A strict-correlation bound on the ground state of four electrons hopping on 8 sites of a triangular lattice

A finite lattice model has four spin-polarized electrons, at most one per site. Along two unit vectors at 60°, the sites are A (0,0), B (1,0), C (2,0), D (0,1), E (1,1), F (2,1), G (0,2), H (1,2):

  A B C
   D E F
    G H

The Coulomb pair energy 36/r is rounded to w = 36, 21, 18, 14 at squared distances r² = 1, 3, 4, 7. An attraction −w to each of B and G (−50 on the site itself) gives the rounded site energies v = A −54, B −71, C −54, D −72, E −72, F −42, G −71, H −54. With n_i counting the particles on site i, the Hamiltonian is Ĥ = T + Σ v_i n_i + W, where W is the total repulsion and T hops with amplitude −t = −2 along the bonds AB, AD, BC, BD, BE, CE, CF, DE, DG, EF, EG, EH, FH, GH. E₀ is its lowest eigenvalue.

Bounds are rounded outwards (lower ones down, upper ones up). Gaps come from the printed numbers.

The pair energies are
   B  C  D  E  F  G  H
A 36 18 36 21 14 18 14
B    36 36 36 21 21 18
C       21 36 36 18 21
D          36 18 36 21
E             36 36 36
F                21 36
G                   36

Upper bounds. Without hopping, the best configuration (list of occupied sites) is ACGH, with repulsion 18 + 18 + 14 + 18 + 21 + 36 = 125 and site energy −233, so E₀ ≤ −108. A trial vector from diagonalizing 70 states gives E₀ ≤ −113.11, with ⟨n⟩ = A 0.93, B 0.55, C 0.46, D 0.10, E 0.09, F 0.23, G 0.95, H 0.69. Gaps are relative to the 5.11 that hopping gains.

Lower bounds. For any potential u, Ĥ = (T + Σ (v_i + u_i) n_i) + (W − Σ u_i n_i). The first part describes free fermions, and is at least the sum of its lowest filled levels, which are rounded down here. The second is classical, and is at least its minimum over the 70 configurations.
1. Take u = 0. The filled levels sum to −77.35 − 71.36 − 70.45 − 68.28 = −287.44. The classical minimum is 125, at ACFG (tied with ACGH). So E₀ ≥ −162.44 (gap 965%).
2. Take u = −v, which leaves bare hopping. The filled levels sum to −7.57 − 3.22 − 2.00 + 0.56 = −12.23. The classical minimum is 125 − 233 = −108, at ACGH. So E₀ ≥ −120.23 (gap 139%).
3. Take the mean field of the trial occupations, Σ_{j≠i} w_ij ⟨n_j⟩, rounded and shifted: u = (0, 30, 18, 55, 63, 27, 9, 16). The filled levels sum to −62.36 − 54.45 − 41.77 − 38.16 = −196.74. The classical minimum is 183 − 175 = 8, at BDEF. So E₀ ≥ −188.74 (gap 1480%).
4. Maximize over u, which is Kohn–Sham theory with the strictly correlated functional, and round: u = (7, 28, 10, 29, 34, 0, 23, 12). The filled levels sum to −51.04 − 48.39 − 46.66 − 43.46 = −189.55. The classical minimum is 131 − 58 = 73, at ABFG (tied with ABGH, ACDH, ACEG, ACGH and BDFG). So E₀ ≥ −116.55 (gap 67%).

Before u is rounded, mixtures of the free ground states and of the classical minima share one density, A 0.89, B 0.45, C 0.55, D 0.28, E 0.14, F 0.45, G 0.83, H 0.41 (uncertified). The determinant of the filled levels is itself a trial state, with energy at most −108.2. The gap of 3.44 has two sources: the trial vector lies 2.14 above step 4's sum of levels and 1.30 above its classical minimum. Eight of the vector's likeliest configurations are
configuration | repulsion W | Σu | W − Σu above its minimum | probability
ACGH | 18 + 18 + 14 + 18 + 21 + 36 = 125 | 52 | 0 | 0.324
ABGH | 36 + 18 + 14 + 21 + 18 + 36 = 143 | 70 | 0 | 0.261
ABFG | 36 + 14 + 18 + 21 + 21 + 21 = 131 | 58 | 0 | 0.179
ABEG | 36 + 21 + 18 + 36 + 21 + 36 = 168 | 92 | 3 | 0.036
ACDH | 18 + 36 + 14 + 21 + 21 + 21 = 131 | 58 | 0 | 0.032
ACEG | 18 + 21 + 18 + 36 + 18 + 36 = 147 | 74 | 0 | 0.025
ACFG | 18 + 14 + 18 + 36 + 18 + 21 = 125 | 40 | 12 | 0.023
BCGH | 36 + 21 + 18 + 18 + 21 + 36 = 150 | 73 | 4 | 0.016

Changing the hopping, with u optimized anew and each gap relative to that hopping's gain:
t | E₀ ≥, with u = 0 | E₀ ≥, best u | E₀ ≤ | gap
1 | −161.4 | −111.36 | −109.66 | 102%
2 | −162.5 | −116.55 | −113.11 | 67%
8 | −179.8 | −150.66 | −143.13 | 21%
20 | −240.7 | −222.32 | −213.10 | 8.8%
80 | −604.3 | −587.70 | −577.22 | 2.2%